Ten impenetrable particles of unequal masses

Point particles of masses 6, 6, 1, 6, 4, 4, 4, 6, 6 and 6 keep that order in a hard box of length 1. H = −Σ(1/mᵢ)∂ᵢ², and ψ vanishes at every contact, so this is a billiard in a 10-simplex. Bound its ground energy E, in units of π².

Bounds are rounded outwards (lower ones down, upper ones up). Percentages come from the printed bounds.

Equal masses m are free fermions with E = 385/m, and adding mass lowers E, so 385/6 ≤ E ≤ 385.

Let s₀, …, s₁₀ be the gaps. Their product φ is positive, and its local energy Hφ/φ, whose minimum is a lower bound (Barta), is 1/(3s₀s₁) + 1/(3s₁s₂) + 2/(s₂s₃) + 1/(3s₃s₄) + 1/(2s₄s₅) + 1/(2s₅s₆) + 1/(2s₆s₇) + 1/(3s₇s₈) + 1/(3s₈s₉) + 1/(3s₉s₁₀). Apply AM–GM with the weights (5, 2, 8, 2, 4, 4, 4, 3, 3, 4)/39. The resulting monomial is least at s = (5, 7, 10, 10, 6, 8, 8, 7, 6, 7, 4)/78, so π²E ≥ 8×39³/(4⁴·5⁵·6¹²·7²¹·8²⁴·10²⁰·12⁴·16¹²·18⁶·24⁴·30⁵)^(1/39), or E ≥ 57.85.

Dropping the kinetic energy of every (k + 1)-th particle turns it into a wall that may stand anywhere. A block between walls costs e/length², and by Hölder the blocks together cost at least (Σ∛e)³. Unequal blocks are triangles and tetrahedra, certified by finite elements. Their e and all cube roots are rounded down.

k | frozen particles | blocks' masses and e | cost
1 | 1, 3, 5, 7, 9 | (6) 1/6; (6) 1/6; (4) 1/4; (6) 1/6; (6) 1/6 | (0.550 + 0.550 + 0.629 + 0.550 + 0.550)³ ≥ 22.64
1 | 2, 4, 6, 8, 10 | (6) 1/6; (1) 1; (4) 1/4; (4) 1/4; (6) 1/6 | (0.550 + 1 + 0.629 + 0.629 + 0.550)³ ≥ 37.86
2 | 1, 4, 7, 10 | (6, 1) 2.475; (4, 4) 5/4; (6, 6) 5/6 | (1.352 + 1.077 + 0.941)³ ≥ 38.27
2 | 2, 5, 8 | (6) 1/6; (1, 6) 2.475; (4, 4) 5/4; (6, 6) 5/6 | (0.550 + 1.352 + 1.077 + 0.941)³ ≥ 60.23
2 | 3, 6, 9 | (6, 6) 5/6; (6, 4) 1.031; (4, 6) 1.031; (6) 1/6 | (0.941 + 1.010 + 1.010 + 0.550)³ ≥ 43.28
3 | 1, 5, 9 | (6, 1, 6) 4.941; (4, 4, 6) 3.062; (6) 1/6 | (1.703 + 1.452 + 0.550)³ ≥ 50.85
3 | 2, 6, 10 | (6) 1/6; (1, 6, 4) 5.857; (4, 6, 6) 2.713 | (0.550 + 1.802 + 1.394)³ ≥ 52.56
3 | 3, 7 | (6, 6) 5/6; (6, 4, 4) 3.062; (6, 6, 6) 7/3 | (0.941 + 1.452 + 1.326)³ ≥ 51.43
3 | 4, 8 | (6, 6, 1) 5.220; (4, 4, 4) 7/2; (6, 6) 5/6 | (1.734 + 1.518 + 0.941)³ ≥ 73.71

Each particle moves in k of its k + 1 rows, so E ≥ 22.64 + 37.86 ≥ 60.50, E ≥ (38.27 + 60.23 + 43.28)/2 ≥ 70.89 and E ≥ (50.85 + 52.56 + 51.43 + 73.71)/3 ≥ 76.18. From above, try Πsᵃ, with a power a for each gap.

gap | adjacent Σ1/m | a | Σ(1/m)/(2a − 1) | mean s
s₀ | 1/6 | 1 | 1/6 | 3/42.5 = 0.071
s₁ | 1/6 + 1/6 = 1/3 | 5/4 | 2/9 | 3.5/42.5 = 0.082
s₂ | 1/6 + 1 = 7/6 | 2 | 7/18 | 5/42.5 = 0.118
s₃ | 1 + 1/6 = 7/6 | 2 | 7/18 | 5/42.5 = 0.118
s₄ | 1/6 + 1/4 = 5/12 | 3/2 | 5/24 | 4/42.5 = 0.094
s₅ | 1/4 + 1/4 = 1/2 | 3/2 | 1/4 | 4/42.5 = 0.094
s₆ | 1/4 + 1/4 = 1/2 | 3/2 | 1/4 | 4/42.5 = 0.094
s₇ | 1/4 + 1/6 = 5/12 | 3/2 | 5/24 | 4/42.5 = 0.094
s₈ | 1/6 + 1/6 = 1/3 | 5/4 | 2/9 | 3.5/42.5 = 0.082
s₉ | 1/6 + 1/6 = 1/3 | 5/4 | 2/9 | 3.5/42.5 = 0.082
s₁₀ | 1/6 | 1 | 1/6 | 3/42.5 = 0.071

With Σ(2a + 1) = 42.5 and the fourth column's sum, Dirichlet's integral gives π²E ≤ 41.5×40.5×(97/36)/4. A polynomial factor improves on it:

degree | terms | E ≤ | excess over 76.18 | time
0 | 1 | 114.8 | 51% | 9 ms
1 | 11 | 113.6 | 49% | 10 ms
2 | 66 | 104.0 | 37% | 20 ms
3 | 286 | 101.5 | 33% | 0.2 s

So 76.18 ≤ E ≤ 101.5, where the lower bound is that of k = 3. The last trial state has the mean gaps (0.067, 0.083, 0.126, 0.126, 0.090, 0.095, 0.094, 0.089, 0.082, 0.082, 0.066).